The anatomy of a DQG certificate for 1H-tetrazole (CH₂N₄) with N4–H2 at 1.2 Å, (10e, 9o)

The model geometry is planar Cs, with these bond lengths in Å: C–N1 1.30; C–N4 1.35; N1–N2 1.33; N2–N3 1.26; N3–N4 1.34; C–H1 1.07; N4–H2 1.01. Angles: N1–C–N4 108°, N3–N4–C 107°, H1–C–N4 125°, H2–N4–C 131°. From there N4–H2 is set to 1.2 Å, the pieces moving rigidly. H is the Coulomb Hamiltonian of 10 electrons in the 9 natural orbitals of a ¹A′ CASSCF/6-31G solution, with 13 inner orbitals (13 a′) kept full. This finite model is defined by its integrals in double precision, and its lower bounds say nothing about the continuum.

Orbitals (Cs labels; main atomic weights):
1 (a″): π(N3–N4, C–N4); N4 2p 71%, C 2p 15%
2 (a′): σ(C–N1); N1 2p 52%, C 2p 30%
3 (a′): σ(N4–H2); N4 2p 46%, H2 1s 35%
4 (a″): π(C–N1, N1–N2); N1 2p 55%, N2 2p 23%
5 (a″): π(N2–N3); N3 2p 44%, N2 2p 33%
6 (a″): π*(N2–N3, N3–N4); N3 2p 43%, N2 2p 36%
7 (a″): π*(C–N); C 2p 44%, N1 2p 39%
8 (a′): σ*(N4–H2); H2 1s 61%, N4 2p 23%
9 (a′): σ*(C–N1); N1 2p 30%, C 2p 28%, C 2s 22%

The determinant Φ with occupations |222220000⟩ lies at −256.5569 hartree. E is H's lowest singlet eigenvalue, in millihartree (mEh) from there, and −E will be called the correlation energy. Which spin and symmetry blocks of the D, Q and G conditions carry the lower bound, and which squares hold its slack?

Energy bounds are rounded outwards (lower ones down, upper ones up). The gaps and percentages that follow come from the printed numbers, except the channels' shares in Φ and Ψ, which are rounded to add up to 100%.

⟨H⟩ is linear in the one- and two-electron density matrices (the moments), so its minimum under conditions that every state obeys is a lower bound, here certified in interval arithmetic. The minimizing moments are called the optimum. With annihilators a, occupations n = a†a and their total N, ⟨B†B⟩ ≥ 0 for any linear combination B of monomials aa (D), a†a† (Q) or a†a (G). The moments are spin-invariant, and obey the sum rules ⟨X(N − 10)⟩ = ⟨XS_z⟩ = 0 for X = 1 or a†a. So the 10 electrons form 15 singlet and 30 triplet pairs, and the 8 holes 10 and 18. The singlet operators are P(p,q) = (a_p↑a_q↓ + a_q↑a_p↓)/√2, P(p,p) = a_p↑a_p↓ and C(p,q) = (a†_p↑a_q↑ + a†_p↓a_q↓)/√2, and the triplets are represented by R(p,q) = a_p↑a_q↑ and M(p,q) = a†_p↑a_q↓. Each condition thus splits into a singlet and a triplet channel, which are matrices with a row for each operator.

Full CI (2,676 ¹A′ functions) gives a state Ψ with the leading weights |222220000⟩ 0.899, |222202000⟩ 0.027, |220220020⟩ 0.012, |222020200⟩ 0.012, |222111100⟩ 0.0067, |212120101⟩ 0.0064 and occupations 1.982, 1.979, 1.967, 1.945, 1.918, 0.090, 0.065, 0.033, 0.021. Ψ proves E ≤ −131.44 and is numerically exact, so a lower bound's gap to that is its own slack. DQG gives E ≥ −148.59 in 0.8 s, a gap of 17.15 mEh, or 13% of the correlation energy.

The multipliers found write H − L = Σ w B†B, with L the bound and w ≥ 0 in mEh, up to the sum rules and the spin average. So in Φ the squares add up to −L = 148.59 mEh. These are the largest, with the leading terms of each normalized B (all such details are uncertified).
block | terms of B that annihilate Φ | its other terms | w | ⟨B†B⟩ in Φ | product
G singlet A′ | 0.43 C(2,9) − 0.36 C(8,8) + 0.32 C(9,9) + … | −0.35 C(3,3) + 0.30 C(2,2) + 0.20 C(4,4) − 0.17 C(1,1) + 0.09 C(7,4) + … | 1589 | 0.018 | 28.6
G singlet A′ | 0.79 C(2,9) − 0.24 C(9,9) + 0.21 C(8,8) + … | −0.22 C(2,2) + 0.19 C(3,3) + 0.09 C(7,4) + 0.08 C(9,2) + 0.07 C(7,5) + … | 1175 | 0.020 | 23.5
G singlet A′ | 0.91 C(3,8) + 0.15 C(9,9) − 0.14 C(3,9) + … | 0.13 C(2,2) + 0.12 C(8,3) − 0.09 C(5,5) − 0.08 C(3,3) − 0.05 C(6,1) + … | 868 | 0.019 | 16.5
Q singlet A′ | 0.59 P†(1,1) + 0.56 P†(5,5) − 0.31 P†(1,5) + … | 0.18 P†(6,6) + 0.04 P†(7,7) + 0.03 P†(8,8) + … | 291 | 0.034 | 9.89
That is 53% of the sum.

In Ψ they add up to the gap, and the bound would be exact if every B annihilated Ψ. These are the largest there.
block | terms of B that annihilate Φ | its other terms | w | ⟨B†B⟩ in Ψ | product
G singlet A′ | 0.43 C(2,9) − 0.36 C(8,8) + 0.32 C(9,9) + … | −0.35 C(3,3) + 0.30 C(2,2) + 0.20 C(4,4) − 0.17 C(1,1) + 0.09 C(7,4) + … | 1589 | 0.0012 | 1.91
G singlet A′ | 0.43 C(6,6) − 0.33 C(8,8) + 0.29 C(1,6) + … | 0.37 C(5,5) − 0.30 C(3,3) − 0.20 C(2,2) + 0.08 C(4,4) + … | 590 | 0.0023 | 1.36
G singlet A′ | 0.79 C(2,9) − 0.24 C(9,9) + 0.21 C(8,8) + … | −0.22 C(2,2) + 0.19 C(3,3) + 0.09 C(7,4) + 0.08 C(9,2) + 0.07 C(7,5) + … | 1175 | 0.00086 | 1.01
G singlet A′ | 0.61 C(5,6) − 0.43 C(1,7) + 0.29 C(1,6) + … | −0.26 C(2,2) + 0.19 C(4,4) + 0.14 C(6,5) + 0.11 C(3,3) − 0.06 C(7,1) + … | 198 | 0.0037 | 0.733
That is 29% of the sum.

Each channel's share of those two sums, over all its squares before rounding, and the bound without it:
channel | rows | in Φ | in Ψ | E ≥ without it | factor on the gap
D singlet | 45 | 9% | 6% | −151.5 | ×1.17
D triplet | 36 | < 1% | 2% | −148.69 | ×1.01
Q singlet | 45 | 14% | 10% | −158.7 | ×1.59
Q triplet | 36 | < 1% | 9% | −153.6 | ×1.29
G singlet | 81 | 58% | 55% | −733 | ×35.1
G triplet | 81 | 19% | 18% | −162.7 | ×1.82

Without the G singlet, the optimum violates G, for example on orbitals 2 [σ(C–N1)], 3 [σ(N4–H2)], 8 [σ*(N4–H2)] and 9 [σ*(C–N1)]. Take B₁ = a†₈↑a₂↑ and B₂ = a†₃↑a₉↑.
rounded mean of | Ψ | optimum
B₁†B₁ = n₂↑(1−n₈↑) = n₂↑ − n₂↑n₈↑ | 0.974 | 0.332
B₂†B₂ = (1−n₃↑)n₉↑ = n₉↑ − n₃↑n₉↑ | 0.001 | 0.049
B₁†B₂ = a†₂↑a₈↑a†₃↑a₉↑ = a†₂↑a†₃↑a₉↑a₈↑ | −0.004 | −0.248
In the last column the cross term's size exceeds the Cauchy–Schwarz limit √(0.332×0.049) = 0.128. For B = B₁ + B₂, ⟨B†B⟩ = 0.332 + 0.049 − 2×0.248 = −0.115, against 0.967 in Ψ.

Without the G triplet, the optimum violates G, for example on orbitals 3 [σ(N4–H2)] and 8 [σ*(N4–H2)]. Take B₁ = a†₈↑a₃↓ and B₂ = a†₃↑a₈↓.
rounded mean of | Ψ | optimum
B₁†B₁ = n₃↓(1−n₈↑) = n₃↓ − n₃↓n₈↑ | 0.981 | 0.978
B₂†B₂ = (1−n₃↑)n₈↓ = n₈↓ − n₃↑n₈↓ | 0.014 | 0.013
B₁†B₂ = a†₃↓a₈↑a†₃↑a₈↓ = −a†₃↑a†₃↓a₈↓a₈↑ | 0.115 | 0.135
In the last column the cross term's size exceeds the Cauchy–Schwarz limit √(0.978×0.013) = 0.113. For B = B₁ − 6B₂, ⟨B†B⟩ = 0.978 + 36×0.013 − 12×0.135 = −0.174, against 0.105 in Ψ.

Without the Q singlet, the optimum violates Q, for example on orbitals 1 [π(N3–N4, C–N4)], 5 [π(N2–N3)] and 6 [π*(N2–N3, N3–N4)]. Take B₁ = a†₆↑a†₆↓, B₂ = a†₅↑a†₅↓ and B₃ = a†₁↑a†₁↓.
rounded mean of | Ψ | optimum
B₁†B₁ = (1−n₆↑)(1−n₆↓) = 1 − n₆↑ − n₆↓ + n₆↑n₆↓ | 0.948 | 0.933
B₂†B₂ = (1−n₅↑)(1−n₅↓) = 1 − n₅↑ − n₅↓ + n₅↑n₅↓ | 0.031 | 0.028
B₃†B₃ = (1−n₁↑)(1−n₁↓) = 1 − n₁↑ − n₁↓ + n₁↑n₁↓ | 0.005 | −0.002
B₁†B₂ = a₆↓a₆↑a†₅↑a†₅↓ = a†₅↑a†₅↓a₆↓a₆↑ | −0.165 | −0.185
B₁†B₃ = a₆↓a₆↑a†₁↑a†₁↓ = a†₁↑a†₁↓a₆↓a₆↑ | −0.045 | −0.069
B₂†B₃ = a₅↓a₅↑a†₁↑a†₁↓ = a†₁↑a†₁↓a₅↓a₅↑ | 0.009 | −0.010
The last column's −0.002 for B₃ is already impossible, and the cross terms make it worse. For B = B₁ + 3B₂ + 3B₃, ⟨B†B⟩ = 0.933 + 9×0.028 − 9×0.002 − 6×0.185 − 6×0.069 − 18×0.010 = −0.537, against 0.174 in Ψ.

Without the Q triplet, the optimum violates Q, for example on orbitals 1 [π(N3–N4, C–N4)], 6 [π*(N2–N3, N3–N4)] and 7 [π*(C–N)]. Take B₁ = a†₁↑a†₇↑ and B₂ = a†₁↑a†₆↑.
rounded mean of | Ψ | optimum
B₁†B₁ = (1−n₁↑)(1−n₇↑) = 1 − n₁↑ − n₇↑ + n₁↑n₇↑ | 0.0051 | 0.0055
B₂†B₂ = (1−n₁↑)(1−n₆↑) = 1 − n₁↑ − n₆↑ + n₁↑n₆↑ | 0.0037 | 0.0029
B₁†B₂ = −(1 − n₁↑)a†₆↑a₇↑ | 0.0024 | 0.0067
In the last column the cross term's size exceeds the Cauchy–Schwarz limit √(0.0055×0.0029) = 0.0040. For B = B₁ − B₂, ⟨B†B⟩ = 0.0055 + 0.0029 − 2×0.0067 = −0.0050, against 0.0040 in Ψ.

Without the D singlet, the optimum violates D, for example on orbitals 5 [π(N2–N3)], 6 [π*(N2–N3, N3–N4)] and 7 [π*(C–N)]. Take B₁ = a₅↓a₅↑, B₂ = a₆↓a₆↑ and B₃ = a₇↓a₇↑.
rounded mean of | Ψ | optimum
B₁†B₁ = n₅↑n₅↓ | 0.949 | 0.943
B₂†B₂ = n₆↑n₆↓ | 0.037 | 0.037
B₃†B₃ = n₇↑n₇↓ | 0.021 | 0.021
B₁†B₂ = a†₅↑a†₅↓a₆↓a₆↑ | −0.165 | −0.176
B₁†B₃ = a†₅↑a†₅↓a₇↓a₇↑ | −0.040 | −0.054
B₂†B₃ = a†₆↑a†₆↓a₇↓a₇↑ | 0.008 | −0.008
For B = B₁ + 4B₂ + 3B₃, the last column gives ⟨B†B⟩ = 0.943 + 16×0.037 + 9×0.021 − 8×0.176 − 6×0.054 − 24×0.008 = −0.200, against 0.362 in Ψ.

Dropping a single symmetry block of G gives these lower bounds, and factors on the gap.
symmetry | rows | singlet | triplet
A′ | 41 | −731 (×35.0) | −162.4 (×1.81)
A″ | 40 | −152.0 (×1.20) | −148.78 (×1.01)